Boundary terms in a cluster bound for the Hubbard model on the honeycomb bilayer at n = 1/2

Spin-½ electrons move on an infinite two-dimensional lattice with sites A, B, C and D in each cell. Each cell's bonds, with the far end's cell offset in brackets, are of two types:
  α: A–B, C–D, B–A(1,0), D–C(1,0), B–A(0,1), D–C(0,1), with t = 1
  β (between the layers): A–C, B–D, with t = 0.5
Each site has four bonds.

  H = −Σ_bonds t T_ij + Σ_sites U d_i,

with T_ij = Σ_σ (c†_iσ c_jσ + h.c.), n_i = n_i↑ + n_i↓ and d_i = n_i↑ n_i↓. Here U = 1. There are n = 1/2 electrons per site, or 2 per cell, and e is the ground-state energy per site.

Take the cluster A00 B00 C00 D00 A01 C01, with sites numbered 1 to 6 in that order. Sites are named by position, so B10 is site B of cell (1,0). Which equalities between the means of equivalent operators raise its lower bound on e most, starting from equal weights?

Bounds are rounded outwards (lower ones down, upper ones up). Gaps and percentages come from the printed numbers.

Averaging a ground state over the lattice's symmetries keeps its energy and gives equivalent terms equal means. All sites are equivalent. So if a cluster operator h has the same total coefficient, for each type of term, as one cell of H − μ Σ n_i, then 4e − 2μ = ⟨h⟩, which is at least the lowest level λ of h over all sectors of particle number and Sᶻ. Each bound has its own best μ, and a cluster's means refer to a mixture of the lowest states of h with the right density. The cluster has the bonds α 12 25 34 46, β 13 24 56. Equal weights give
  h = −1.5(T_12 + T_25 + T_34 + T_46) − (1/3)(T_13 + T_24 + T_56) + (2/3)(d_1 + d_2 + d_3 + d_4 + d_5 + d_6) − μ[(2/3)(n_1 + n_2 + n_3 + n_4 + n_5 + n_6)],
and e ≥ −1.6159 at μ ≈ −2.34. The largest sector has 400 states. Some of the means that should agree are (uncertified)
  d_1 0.027, d_2 0.109;
  T_13 0.259, T_24 0.480;
  n_1 0.385, n_2 0.731.

Upper bounds come from trial states. Uncorrelated sites, filled at random so as to minimize just the on-site terms, have energy 0. A Hartree–Fock state with no appreciable local spins and about equal densities on all sites gives e ≤ −1.0825. Separate strips holding 7/8 of the bonds, in matrix-product states of bond dimension 50, give e ≤ −0.9626. A gap is the distance from a lower bound to −1.0825, relative to the energy 1.0825 gained over the uncorrelated sites.

If operators F and G are equivalent in the lattice, a multiple of F − G may be added to h, and the best one forces ⟨F⟩ = ⟨G⟩. Below, operators are averaged over the permutations generated by (1 3)(2 4)(5 6) and (1 5)(3 6). We write X_ij = Σ_σ (c†_iσ c_jσ + h.c.) n_i,−σ and R_kij = c†_k↑ c†_k↓ (c_i↓ c_j↑ + c_j↓ c_i↑) + h.c. For the five types of operator whose means disagree most, among simple ones on up to three orbitals, imposing just the most violated relation gives
  n_2 n_4 − n_1 n_3, with mean 0.351: e ≥ −1.5549;
  n_2 − n_1, with mean 0.346: e ≥ −1.5327;
  n_2 T_34 − n_1 T_34, with mean 0.333: e ≥ −1.5550;
  T_24 − T_13, with mean 0.221: e ≥ −1.6082;
  X_21 − X_12, with mean 0.169: e ≥ −1.5714.
Each step below makes such trials and keeps the best, reoptimizing all coefficients. An arrow is a translation, and ~ another symmetry.
step | F | G | their sites | ⟨F⟩, ⟨G⟩ before | both after | lower bound | its rise as a share of the starting gap
1 | n_2 | n_1 | B00 ~ A00 | 0.731, 0.385 | 0.500 | −1.5327 | 16%
2 | X_21 | X_12 | B00 A00 ~ A00 B00 | 0.216, 0.202 | 0.210 | −1.5320 | 0.1%
3 | n_2 n_4 | n_1 n_3 | B00 D00 ~ A00 C00 | 0.226, 0.219 | 0.223 | −1.5319 | 0.02%
4 | R_123 | R_214 | A00 B00 C00 ~ B00 A00 D00 | 0.105, 0.102 | 0.104 | −1.5319 | 0%

Steps 2, 3 and 4 bring in operators that h did not contain. Rounded to three decimals, the final certificate, at μ = −2.325, adds to h
  1.709(n_2 − n_1) + 0.497(X_21 − X_12) + 0.101(n_2 n_4 − n_1 n_3) + 0.155(R_123 − R_214).
With 0, 1, 2, … electrons the lowest levels are about 0.00, −0.79, −1.473, −1.477, −1.39, −0.48, 0.57, 2.26, 4.08, 8.24, 12.51, 17.52, 22.60. The proved minimum gives e ≥ [−1.4774 − 2.325 × 2]/4 ≥ −1.5319.

Optimizing the weights of H's terms imposes 3 relations and gives −1.5320. Whole families, with S_i the spin at i, P_ij = c†_i↑ c†_i↓ c_j↓ c_j↑ + h.c., Y_ij = Σ_σ (c†_iσ c_jσ + h.c.)(n_i,−σ − n_j,−σ)² and S_ij = ½ c†_i σ c_j + h.c. (σ being the Pauli matrices), add to that:
family | more relations | lower bound | share of that gap closed
+ R_kij | 3 | −1.5317 | 0.1%
+ S_k·S_ij | 3 | −1.5317 | 0.1%
+ the families on up to two orbitals together | 11 | −1.5317 | 0.1%
+ the families on up to three orbitals together | 30 | −1.5317 | 0.1%
The single families' largest mismatches at the optimized weights are R_123 0.105 against R_214 0.102; S_1·S_24 −0.084 against S_2·S_13 −0.088.
The families n_k S_i·S_j, n_k n_i n_j, n_i d_j, n_k T_ij, n_i n_j, X_ij, S_i·S_j, Y_ij, d_k T_ij, P_ij, d_i d_j and d_k S_i·S_j, with 24 relations in all, gain next to nothing alone and have no row. The last row took 0.3 s from a warm start, and the four chosen relations reach 99.8% of its gain over their starting point.

The gap 0.4492 of the best bound splits among the terms of H by the difference of their uncertified means:
term | coefficient per site | mean in the bound | in the best trial state | part of the gap
d_i | 1 | 0.0480 | 0.0625 | 0.015
T_ij on α bonds | −1.5 | 0.9977 | 0.6929 | 0.457
T_ij on β bonds | −0.25 | 0.3327 | 0.4228 | −0.023

Result: −1.5317 ≤ e ≤ −1.0825, a gap of 41%. The lower bound comes from adding the family R_kij, by a separate certificate that is not shown.